Weighted clusters for the spin-1/2 Heisenberg model in a field on a bond-depleted checkerboard lattice, J = (1, 1, 1, 1), h = 0.8

Spins 1/2 sit on an infinite checkerboard lattice with 1/6 of its bonds removed. Its 2D cell has four sites (A, B1, B2, C), and B1(−1,0) is B1 shifted by (−1,0) cells. Each cell's ten bonds form four symmetry classes:
class 1, J₁ = 1: A–B1, A–B1(−1,0), A–B2, A–B2(−1,0) (making one-dimensional strands)
class 2, J₂ = 1: B1–C, B1–C(1,0), B2–C(0,1), B2–C(1,1) (making one-dimensional strands)
class 3, J₃ = 1: B1–B2 (making dimers)
class 4, J₄ = 1: A–A(1,0) (making chains)
H = Σ J Sᵢ·Sⱼ − h Σ Sᶻᵢ counts each bond once, with h = 0.8 and ħ = 1. Bound the ground-state energy per site, e.

Bounds are rounded outwards (lower ones down, upper ones up), and the levels in the term-by-term sum down. Unless stated otherwise, gaps and percentages come from the printed numbers.

Let c₁, c₂, c₃, c₄ be the means of ⟨S·S⟩ over each class and m(A), m(B), m(C) those of ⟨Sᶻ⟩ over each letter's sites. Then e = c₁ + c₂ + 0.25 c₃ + 0.25 c₄ − 0.2 m(A) − 0.4 m(B) − 0.2 m(C). Let each bond take the field (2/15)|J| from an A site, 0.16 |J| from a B site and 0.2 |J| from a C site. One bond splits by its total Sᶻ, with levels −0.25 ± √(0.5² + (1/75)²), 31/300, 119/300 in class 1; −0.25 ± √0.2504, 0.07, 0.43 in class 2; −0.75, 0.25, 0.09, 0.41 in class 3; −0.75, 0.25, 7/60, 23/60 in class 4. Term by term, e ≥ −0.7502 − 0.7504 − (1/2) × 0.75 = −1.8756.

Any state bounds e from above. These repeat a unit along the given cell vectors, perhaps with commuting or disjoint gates on top, so that interval arithmetic can evaluate them on the infinite lattice.
optimized unit | repeated by | e ≤
four unentangled spins | (1,0) (0,1) | −0.415 + 10⁻⁶
four spins with 10 commuting gates exp(−iθSᶻSᶻ), one a bond, in local axes | (1,0) (0,1) | −0.5610
one 16-site cluster | (2,1) (2,−1) | −0.5505
one 16-site cluster joined by three 4-site gates | (2,1) (2,−1) | −0.5908

For Anderson's cluster bound, spread one cell's total couplings, 4 for c₁, 4 for c₂, 1 for c₃, 1 for c₄, −0.8 for m(A), −1.6 for m(B) and −0.8 for m(C), over the matching terms in a cluster, to make an operator W. Averaged over its symmetry copies, ⟨W⟩ = 4e in the ground state, so e ≥ λ/4 for its lowest eigenvalue λ. The weights can be tuned, and other terms added with weights that cancel over equivalent places, since neither changes that average. These are five of 38 clusters tried with tuned weights, each the best trade-off of bound and simplicity in its size range, except IV, picked as a weaker contrast:
I, B1 with its five neighbours and one further site: B1, B2, C, C(1,0), B2(0,−1), A, A(1,0)
II, a class-2 bond with six of its seven neighbours and one further site: B1, C, A, A(1,0), B2, B1(−1,0), B2(0,−1), C(1,0), A(−1,0)
III, a square with its eight neighbours: A, B1, C, B1(−1,0), A(1,0), A(−1,0), B2, B2(−1,0), B2(0,−1), B2(−1,−1), C(1,0), C(−1,0)
IV, a class-4 bond with six of its eight neighbours and four further sites: A, A(1,0), A(−1,0), A(2,0), B1(1,0), B1(−1,0), B2(1,0), B2(−1,0), C, C(1,0), C(0,1), C(1,1)
V, a square with its eight neighbours and two further sites: A, B1, C, B1(−1,0), B2, B2(−1,0), C(0,1), B2(0,−1), B2(−1,−1), A(0,−1), A(1,0), A(−1,0), C(1,0), C(−1,0)

The table has certified lower bounds on e, with the number of free weights in brackets. The gap is from a row's best bound to the best trial state's energy, relative to that energy's magnitude, 0.5908.
cluster | sites | bonds by class | equal weights | tuned weights | added pair terms | added three-site terms | gap | seconds
I | 7 | 4+4+1+1 | −0.7930 | −0.7413 (4) | −0.7411 (8) | −0.7409 (16) | 25% | 0.7
II | 9 | 6+5+1+2 | −0.7712 | −0.6949 (16) | −0.6870 (50) | −0.6794 (171) | 15% | 13
III | 12 | 8+8+2+2 | −0.7196 | −0.6550 (10) | −0.6431 (38) | −0.6365 (158) | 7.7% | 40
IV | 12 | 8+4+2+3 | −0.9393 | −0.9209 (3) | −0.9062 (9) | −0.9055 (22) | 53% | 4
V | 14 | 10+10+2+2 | −0.7618 | −0.6519 (14) | −0.6400 (58) | not run | 8.3% | 48
On III, tuned weights close 50% of the gap from −0.7196, added pair terms 9.2% and added three-site terms 5.1%. The 9 sites of II beat the 12 of IV by 0.2261.

Number the sites of III from 1 to 12. Each row's terms share its weight evenly.
for | terms | equal weight | mean in a ground state of that W | tuned weight
c₁ | 1–2, 1–4 | 1 | 0.151 | 1.52
c₁ | 1–7, 1–8 | 1 | −0.360 | 0.94
c₁ | 2–5, 4–6 | 1 | −0.369 | 1.02
c₁ | 5–7, 6–8 | 1 | 0.250 | 0.52
c₂ | 2–3, 3–4 | 1 | −0.300 | 2.02
c₂ | 2–11, 4–12 | 1 | −0.347 | 0.67
c₂ | 3–9, 3–10 | 1 | −0.353 | 1.21
c₂ | 9–11, 10–12 | 1 | −0.554 | 0.1
c₃ | 2–7, 4–8 | 1 | −0.369 | 1
c₄ | 1–5, 1–6 | 1 | −0.360 | 1
m(A) | 1 | −4/15 | −0.224 | −0.51
m(A) | 5, 6 | −8/15 | 0.335 | −0.29
m(B) | 2, 4 | −8/15 | −0.202 | −1.09
m(B) | 7, 8 | −8/15 | 0.335 | −0.3
m(B) | 9, 10 | −8/15 | −0.167 | −0.21
m(C) | 3 | −4/15 | 0.221 | −0.66
m(C) | 11, 12 | −8/15 | 0.200 | −0.14
Equal weights let c₁ be −0.369 on 2–5 but 0.250 on the equivalent 5–7. Tuning gives these two terms the weights 0.51 and 0.26, and both means become −0.128 in a mixture of the tuned W's lowest states. For total Sᶻ = −1, 0, 1, 2, 3, W's lowest levels are −2.6031, −2.6205, −2.6208, −2.5844, −2.4697, and no other sector goes below the least of them. With these rounded weights, interval Cholesky factorization proves W ≥ −2.6209, so e ≥ −0.6553. The table's −0.6550 comes from a separate certificate, with the weights tuned to seven decimals.

That optimum still tells apart operators that the lattice makes equivalent. Added terms equalize the sets (a), (b) and (c) in turn, each the best of up to four tried, using three of the 28 further free weights.
set | added terms | mean just before its turn | weight
(a) | SˣSˣ + SʸSʸ on 2–12, 4–11 | −0.161 | 0.3
(a) | SˣSˣ + SʸSʸ on 9–12, 10–11 | −0.228 | −0.3
(b) | SˣSˣ + SʸSʸ on 2–6, 4–5 | −0.053 | −0.15
(b) | SˣSˣ + SʸSʸ on 5–8, 6–7 | 0.121 | 0.15
(c) | Sᶻ₁Sᶻ₉, Sᶻ₁Sᶻ₁₀ | 0.014 | 0.13
(c) | Sᶻ₅Sᶻ₉, Sᶻ₆Sᶻ₁₀ | −0.043 | −0.13
The 17 earlier weights are now 1.39, 0.98, 1.08, 0.55, 2.11, 0.64, 1.23, 0.02, 1, 1, −0.51, −0.29, −1.09, −0.34, −0.17, −0.7, −0.1. With this rounding, W ≥ −2.5981, so e ≥ −0.6496, a gain of 0.0057. With unrounded weights, the three steps bring 45.5%, 36.1% and 18.4% of the gain. The table's −0.6431 comes from a separate certificate, with all 38 free weights tuned to seven decimals.

The best lower bound is the table's entry for III with added three-site terms, whose certificate isn't printed. So −0.6365 ≤ e ≤ −0.5908, which is 0.1758 to 0.2215 below the unentangled state's −0.415. Diagonalizing 16 sites with periods (2,1) (2,−1) gives an uncertified −0.6121.
uncertified mean | optimum of cluster III | best trial state | difference × coefficient in e
c₁ | −0.1053 | −0.3135 | −0.2082
c₂ | −0.3446 | −0.3170 | 0.0276
c₃ | −0.2533 | 0.1820 | 0.1088
c₄ | −0.3116 | 0.1840 | 0.1239
m(A) | 0.0465 | 0.0659 | −0.0039
m(B) | 0.0717 | 0.0646 | 0.0028
m(C) | 0.0367 | 0.0643 | −0.0055
The last column adds up to 0.0455, which differs from cluster III's gap of 0.0457 owing to rounding.

Retuning cluster III, without added terms, at other values of h gives these bounds, beside some of its uncertified means:
h | e ≥ | m(A) | m(B) | m(C)
0.2 | −0.6339 | 0.002 | 0.03 | −0.001
0.4 | −0.6379 | 0.01 | 0.05 | 0.001
0.6 | −0.6447 | 0.03 | 0.06 | 0.01
1 | −0.6698 | 0.06 | 0.11 | 0.05
1.2 | −0.6876 | 0.06 | 0.14 | 0.05
1.6 | −0.7364 | 0.10 | 0.19 | 0.08
Used as a trial state at another h, the original ground state has energy e + (−0.25 m(A) − 0.5 m(B) − 0.25 m(C))(h − 0.8), which can't be below that row's bound. Since e ≤ −0.5908, h = 1.6 gives 0.25 m(A) + 0.5 m(B) + 0.25 m(C) ≤ (−0.7364 + 0.5908)/(−0.8) ≤ 0.182 and h = 0.2 gives 0.25 m(A) + 0.5 m(B) + 0.25 m(C) ≥ (−0.6339 + 0.5908)/0.6 ≥ −0.072.